What an optimal T2′ certificate looks like: ScH₃⁻ with its Sc–H4 bond stretched to 2.65 Å (doublet), in 6-31G

ScH₃⁻, trigonal planar at the metal, with its Sc–H4 bond stretched from 1.78 to 2.65 Å. Its nuclei are fixed at these points, in Å:
Sc 0 0 0.036
H2 0 1.542 0.926
H3 0 −1.542 0.926
H4 0 0 −2.614
We keep 7 electrons in 24 localized ROHF/6-31G orbitals of the doublet, and freeze 18 core electrons. Filled in Hartree–Fock: 1 = σ(Sc–H2), 2 = σ(Sc–H3), 3 = σ(Sc–H4). Half filled: 4 = d(Sc). Empty: 5 = dxz(Sc), 6 = dxy(Sc), 7 = d′(Sc), 8 = dyz(Sc), 9 = σ*(H2–Sc–H3). Outer (empty, and beyond the valence shells): 10–21 = s, px, py, pz, px′, py′, pz′, dxy, dyz, dz², dxz, dx²−y² on Sc; 22 = s on H2; 23 = s on H3; 24 = s on H4.

H is the Hamiltonian in these orbitals, defined by its integrals rounded to doubles, and E₀ is its lowest doublet energy, in this finite basis and not the continuum. Energies are in millihartree, measured from the Hartree–Fock energy, rounded to −761.36232 hartree. Hartree–Fock means the solution that our iterations reach, which need not be the lowest. Bounds are proved, rounding errors included, and other numbers are only computed. The bounds are rounded outwards, and the windows between them come from the printed numbers. A solve can stop short of its optimum, usually by under 0.1 millihartree, so two solves of the same program can differ slightly.

A lower bound L comes from a semidefinite program that writes H − L as a sum of squares, plus terms that vanish at this electron number and spin. The P, Q and G conditions supply the squares O†O in which O is a sum of terms a_p a_q (P), of terms a†_p a†_q (Q), or of terms a†_p a_q and a constant (G). The T2′ condition supplies (C + u)†(C + u) + (C + v)(C + v)†, whose three-body parts cancel. Here C is a sum of cubic terms a†_p a_q a_r, and u and v are sums of single annihilators. We take the state with S_z = S, and use the terms of T2′ that change S_z by ½. The dual program minimizes the energy over one- and two-electron density matrices that give the vanishing terms a zero mean and no allowed square a negative one. No real state need have these relaxed density matrices. A square's mean is a quadratic form in its coefficients, so each condition says that this form's matrix has no negative eigenvalue. To write it, we normal-order the terms with respect to Hartree–Fock, and count distinct products of spin-orbital operators as orthonormal.

An upper bound comes from a trial state, for which we try two or more choices of orbitals and starting point, suggested by a rough solve with T2′, and keep the most promising. Apart from the bound, we compute the state's second-order perturbation correction, from a random sample of its terms if there are too many to sum. After the rough solve, each solve starts near the trial state's density matrices or from an earlier solution, so a relaxed value that hardly affects the lower bound can stay too close to the trial state's.

A selected-CI trial state of about 1 million determinants in natural orbitals gives E₀ ≤ −66.70, and second-order perturbation theory would lower its energy by less than 0.01. P, Q and G give E₀ ≥ −76.51, so the window between the bounds is 9.81 wide. Adding T2′ gives E₀ ≥ −67.20, a window of 0.50.

Where the energy is. The pair energy of two occupied orbitals is the mean of the terms of H that move an electron from each into the empty orbitals.
pair (a selection) | in the trial state | relaxed, with P, Q and G | relaxed, with T2′ too
1,2: σ(Sc–H2), σ(Sc–H3) | −1.5 | −2.1 | −1.6
2,2: σ(Sc–H3), σ(Sc–H3) | −15.4 | −17.4 | −15.5
2,3: σ(Sc–H3), σ(Sc–H4) | −1.0 | −1.5 | −1.1
2,4: σ(Sc–H3), d(Sc) | −4.0 | −4.7 | −4.0
3,3: σ(Sc–H4), σ(Sc–H4) | −17.7 | −18.6 | −17.7
3,4: σ(Sc–H4), d(Sc) | −2.2 | −2.6 | −2.2

Where the slack is. The certificate isn't unique, since a conserved quantity such as N̂ times an annihilator can be moved between C and u and v. We move all of those out of C, which makes its coefficients traceless. A block's weight is the sum of its squared coefficients, its rank counts its orthogonal squares that weigh over 1 millihartree, and its slack is the mean of its squares in the trial state. The slacks add up to the window, apart from rounding. With T2′, the ranks can depend on how many squares our solver starts with, and need not be what the optimum requires. With P, Q and G alone:
block | rank | weight | slack
same-spin P | 388 | 27000 | 1.10
opposite-spin P | 420 | 37000 | 1.79
same-spin Q | 0 | under 1 | 0.00
opposite-spin Q | 3 | 560 | 0.63
spin-conserving G | 106 | 13000 | 5.39
spin-flip G | 79 | 5000 | 0.89
With T2′:
block | rank | weight | slack
same-spin P | 199 | 9100 | 0.02
opposite-spin P | 211 | 16000 | 0.04
same-spin Q | 0 | under 1 | 0.00
opposite-spin Q | 1 | 37 | 0.01
spin-conserving G | 14 | 280 | 0.01
spin-flip G | 16 | 320 | 0.00
T2′ | 53 | 20000 | 0.41

Dressed annihilators. The Hartree–Fock state is annihilated by a_s if s is empty and by a†_s if s is filled. So call a_s the leading term of s, in u if s is empty and in v if it is filled. Let Z be the Gram matrix of the T2′ squares' coefficients, and let W be its block on the leading terms. Column s of Z W⁻¹ defines a square τ_s with the coefficient 1 on the leading term of s and 0 on the other leading terms. Here W is nearly singular, so in forming the τ_s we don't count the leading terms of 4↑, 5↑, 6↑, 7↑, 8↑, 11↑ and 4↓. With no repulsion, W could be f − μ on the empty orbitals and μ − f on the filled ones, for the Fock matrix f and a Fermi level μ. The table compares them, for the valence orbitals and one outer orbital of each type. It then gives, in thousandths, the trial state's mean of the leading term's square alone (n_s or 1 − n_s, for one spin), its mean of τ_s, and the mean of τ_s at the relaxed density matrices of P, Q and G, where a negative value is a violation. We start the solver with each W_ss near |f_ss − μ|. We stop it once the bound has settled, so a W_ss that hardly affects the bound can still be well off its optimal value.
orbital (a selection) | f_ss | W_ss | leading term alone | τ_s | τ_s, relaxed
1↑ σ(Sc–H2) | −206 | 153 | 19.2 | 0.21 | −9.7
1↓ σ(Sc–H2) | −201 | 115 | 21.2 | 0.35 | −11.1
2↑ σ(Sc–H3) | −206 | 153 | 19.2 | 0.21 | −9.7
2↓ σ(Sc–H3) | −201 | 115 | 21.2 | 0.35 | −11.1
3↑ σ(Sc–H4) | −130 | 103 | 29.2 | 0.35 | −9.5
3↓ σ(Sc–H4) | −127 | 71 | 35.4 | 0.54 | −6.3
4↑ d(Sc) | −96 | 13 | 37.9 | – | –
4↓ d(Sc) | 393 | 7 | 3.4 | – | –
5↑ dxz(Sc) | 398 | 4 | 1.1 | – | –
5↓ dxz(Sc) | 415 | 31 | 1.4 | 0.10 | 0.2
6↑ dxy(Sc) | 402 | 3 | 1.1 | – | –
6↓ dxy(Sc) | 417 | 33 | 1.6 | 0.08 | 0.0
7↑ d′(Sc) | 413 | 42 | 8.8 | – | –
7↓ d′(Sc) | 431 | 74 | 5.6 | 0.19 | 0.1
8↑ dyz(Sc) | 456 | 90 | 8.1 | – | –
8↓ dyz(Sc) | 473 | 128 | 7.7 | 0.22 | −0.3
9↑ σ*(H2–Sc–H3) | 493 | 205 | 33.9 | 0.20 | −11.2
9↓ σ*(H2–Sc–H3) | 528 | 246 | 19.6 | 0.06 | −3.9
10↑ outer s(Sc) | 298 | 86 | 7.2 | 0.18 | −1.2
11↑ outer px(Sc) | 263 | 34 | 7.9 | – | –
17↑ outer dxy(Sc) | 1103 | 699 | 0.3 | 0.00 | −0.1
22↑ outer s(H2) | 1281 | 864 | 3.7 | 0.02 | −0.1

Off the diagonal, for spin up:
orbitals (a selection) | f_st | W_st
1,2 (occupied) | −18 | 16
2,4 (occupied) | 18 | 1
1,3 (occupied) | −12 | 10
9,23 (empty) | −213 | −160
12,18 (empty) | 199 | 182
8,22 (empty) | 140 | 119
9,24 (empty) | −134 | −92

Double excitations. If the state has the amplitude t on the excitation i↑ j↓ → a↑ b↓, then to first order τ_a needs the term −t a†_b↓ a_j↓ a_i↑ and τ_i the term t a†_j↓ a_b↓ a_a↑, in order to vanish on it. First-order perturbation theory with the diagonal of f gives t = −(ai|bj)/Δ, where Δ = f_aa + f_bb − f_ii − f_jj. The trial state's counterpart is ⟨a†_a↑ a†_b↓ a_j↓ a_i↑⟩.
i,j → a,b (a selection) | (ai|bj) | Δ | first-order t | trial state | coefficient in τ_a | in τ_i
1,1 → 9,12: σ(Sc–H2), σ(Sc–H2) → σ*(H2–Sc–H3), outer py(Sc) | −28 | 1427 | 0.020 | 0.028 | −0.030 | 0.029
1,1 → 12,9: σ(Sc–H2), σ(Sc–H2) → outer py(Sc), σ*(H2–Sc–H3) | −28 | 1457 | 0.019 | 0.027 | −0.037 | 0.030
1,1 → 12,12: σ(Sc–H2), σ(Sc–H2) → outer py(Sc), outer py(Sc) | 25 | 1456 | −0.017 | −0.022 | 0.027 | −0.023
1,1 → 22,9: σ(Sc–H2), σ(Sc–H2) → outer s(H2), σ*(H2–Sc–H3) | −45 | 2216 | 0.020 | 0.020 | −0.024 | 0.014
2,2 → 9,9: σ(Sc–H3), σ(Sc–H3) → σ*(H2–Sc–H3), σ*(H2–Sc–H3) | 44 | 1428 | −0.031 | −0.041 | 0.041 | −0.046
2,2 → 23,23: σ(Sc–H3), σ(Sc–H3) → outer s(H3), outer s(H3) | 98 | 2972 | −0.033 | −0.036 | 0.045 | −0.017
3,3 → 9,9: σ(Sc–H4), σ(Sc–H4) → σ*(H2–Sc–H3), σ*(H2–Sc–H3) | 38 | 1278 | −0.030 | −0.060 | 0.043 | −0.065
3,3 → 9,13: σ(Sc–H4), σ(Sc–H4) → σ*(H2–Sc–H3), outer pz(Sc) | 30 | 1195 | −0.025 | −0.051 | 0.038 | −0.054
3,3 → 13,9: σ(Sc–H4), σ(Sc–H4) → outer pz(Sc), σ*(H2–Sc–H3) | 30 | 1223 | −0.025 | −0.054 | 0.060 | −0.055
3,3 → 13,13: σ(Sc–H4), σ(Sc–H4) → outer pz(Sc), outer pz(Sc) | 27 | 1140 | −0.024 | −0.047 | 0.052 | −0.046
4,1 → 11,6: d(Sc), σ(Sc–H2) → outer px(Sc), dxy(Sc) | 5 | 977 | −0.005 | −0.021 | – | –
4,2 → 9,8: d(Sc), σ(Sc–H3) → σ*(H2–Sc–H3), dyz(Sc) | −13 | 1263 | 0.010 | 0.032 | −0.028 | –
4,2 → 11,11: d(Sc), σ(Sc–H3) → outer px(Sc), outer px(Sc) | 12 | 861 | −0.014 | −0.030 | – | –
4,3 → 9,7: d(Sc), σ(Sc–H4) → σ*(H2–Sc–H3), d′(Sc) | 9 | 1147 | −0.008 | −0.031 | 0.024 | –
4,3 → 11,5: d(Sc), σ(Sc–H4) → outer px(Sc), dxz(Sc) | −4 | 901 | 0.004 | 0.024 | – | –
4,3 → 11,11: d(Sc), σ(Sc–H4) → outer px(Sc), outer px(Sc) | 10 | 787 | −0.013 | −0.040 | – | –

Other terms. These are the largest coefficients of a†_p↓ a_q↓ a_r↑ in some of the τ_s for spin up. Before each we give the integral (sr|pq), to which its product with a†_s contributes.

τ_3, led by σ(Sc–H4):
p,q,r | (sr|pq) | coefficient
24,24,3: outer s(H4), outer s(H4), σ(Sc–H4) | 500 | −0.33
3,3,3: σ(Sc–H4), σ(Sc–H4), σ(Sc–H4) | 449 | −0.29
11,20,3: outer px(Sc), outer dxz(Sc), σ(Sc–H4) | −31 | 0.20
5,20,3: dxz(Sc), outer dxz(Sc), σ(Sc–H4) | −2 | −0.17
21,11,11: outer dx²−y²(Sc), outer px(Sc), outer px(Sc) | 7 | −0.17
11,5,3: outer px(Sc), dxz(Sc), σ(Sc–H4) | −19 | 0.15
11,9,11: outer px(Sc), σ*(H2–Sc–H3), outer px(Sc) | −9 | 0.15
3,3,9: σ(Sc–H4), σ(Sc–H4), σ*(H2–Sc–H3) | 76 | −0.13

τ_10, led by outer s(Sc):
p,q,r | (sr|pq) | coefficient
21,11,11: outer dx²−y²(Sc), outer px(Sc), outer px(Sc) | −9 | −0.18
4,4,4: d(Sc), d(Sc), d(Sc) | −33 | −0.13
17,6,4: outer dxy(Sc), dxy(Sc), d(Sc) | 3 | 0.13
5,5,4: dxz(Sc), dxz(Sc), d(Sc) | −30 | −0.13
14,14,4: outer px′(Sc), outer px′(Sc), d(Sc) | −6 | 0.13
6,6,4: dxy(Sc), dxy(Sc), d(Sc) | −29 | −0.12
23,23,23: outer s(H3), outer s(H3), outer s(H3) | 16 | 0.11
14,11,9: outer px′(Sc), outer px(Sc), σ*(H2–Sc–H3) | −10 | −0.11

τ_12, led by outer py(Sc):
p,q,r | (sr|pq) | coefficient
1,1,1: σ(Sc–H2), σ(Sc–H2), σ(Sc–H2) | −47 | −0.10
2,2,2: σ(Sc–H3), σ(Sc–H3), σ(Sc–H3) | 47 | 0.10
6,6,8: dxy(Sc), dxy(Sc), dyz(Sc) | 18 | 0.09
22,22,1: outer s(H2), outer s(H2), σ(Sc–H2) | −66 | −0.09
23,23,2: outer s(H3), outer s(H3), σ(Sc–H3) | 66 | 0.09
17,6,8: outer dxy(Sc), dxy(Sc), dyz(Sc) | −8 | −0.09
19,7,8: outer dz²(Sc), d′(Sc), dyz(Sc) | −6 | −0.08
5,5,8: dxz(Sc), dxz(Sc), dyz(Sc) | 21 | 0.08

τ_23, led by outer s(H3):
p,q,r | (sr|pq) | coefficient
23,23,23: outer s(H3), outer s(H3), outer s(H3) | 580 | 0.06
23,2,2: outer s(H3), σ(Sc–H3), σ(Sc–H3) | 98 | 0.04
20,5,4: outer dxz(Sc), dxz(Sc), d(Sc) | −6 | −0.04
22,1,22: outer s(H2), σ(Sc–H2), outer s(H2) | 9 | 0.04
21,11,11: outer dx²−y²(Sc), outer px(Sc), outer px(Sc) | −5 | −0.04
22,22,1: outer s(H2), outer s(H2), σ(Sc–H2) | 19 | 0.04
2,2,2: σ(Sc–H3), σ(Sc–H3), σ(Sc–H3) | −96 | −0.04
21,4,4: outer dx²−y²(Sc), d(Sc), d(Sc) | −6 | −0.04

How the squares rebuild H. The term a†_s↑ a†_p↓ a_q↓ a_r↑ has the coefficient (sr|pq) in H. The T2′ squares supply it through products of a cubic term with a single operator from u or v, which can carry any of the four indices, and through products of two cubic terms. Up to rounding, the parts in each row add up to the integral.
integral (a selection) | value | single s | single r | single p | single q | two cubic terms | P | Q and G
(1,22|9,22) | 61 | 6 | 32 | 1 | 22 | −2 | 2 | 0
(2,23|2,23) | 98 | 3 | 40 | 3 | 40 | 3 | 9 | 1
(3,24|3,24) | 93 | 2 | 39 | 1 | 39 | 0 | 11 | 1
(4,21|4,21) | 74 | 0 | 30 | 0 | 26 | 2 | 16 | 0
(4,21|5,20) | 74 | 0 | 27 | 0 | 23 | 4 | 20 | 0
(4,21|6,17) | 77 | 0 | 22 | 0 | 24 | 4 | 28 | 0
(6,17|6,17) | 113 | 0 | 3 | 0 | 10 | 6 | 94 | 0
(8,18|8,18) | 106 | 0 | 27 | 0 | 25 | 8 | 47 | 0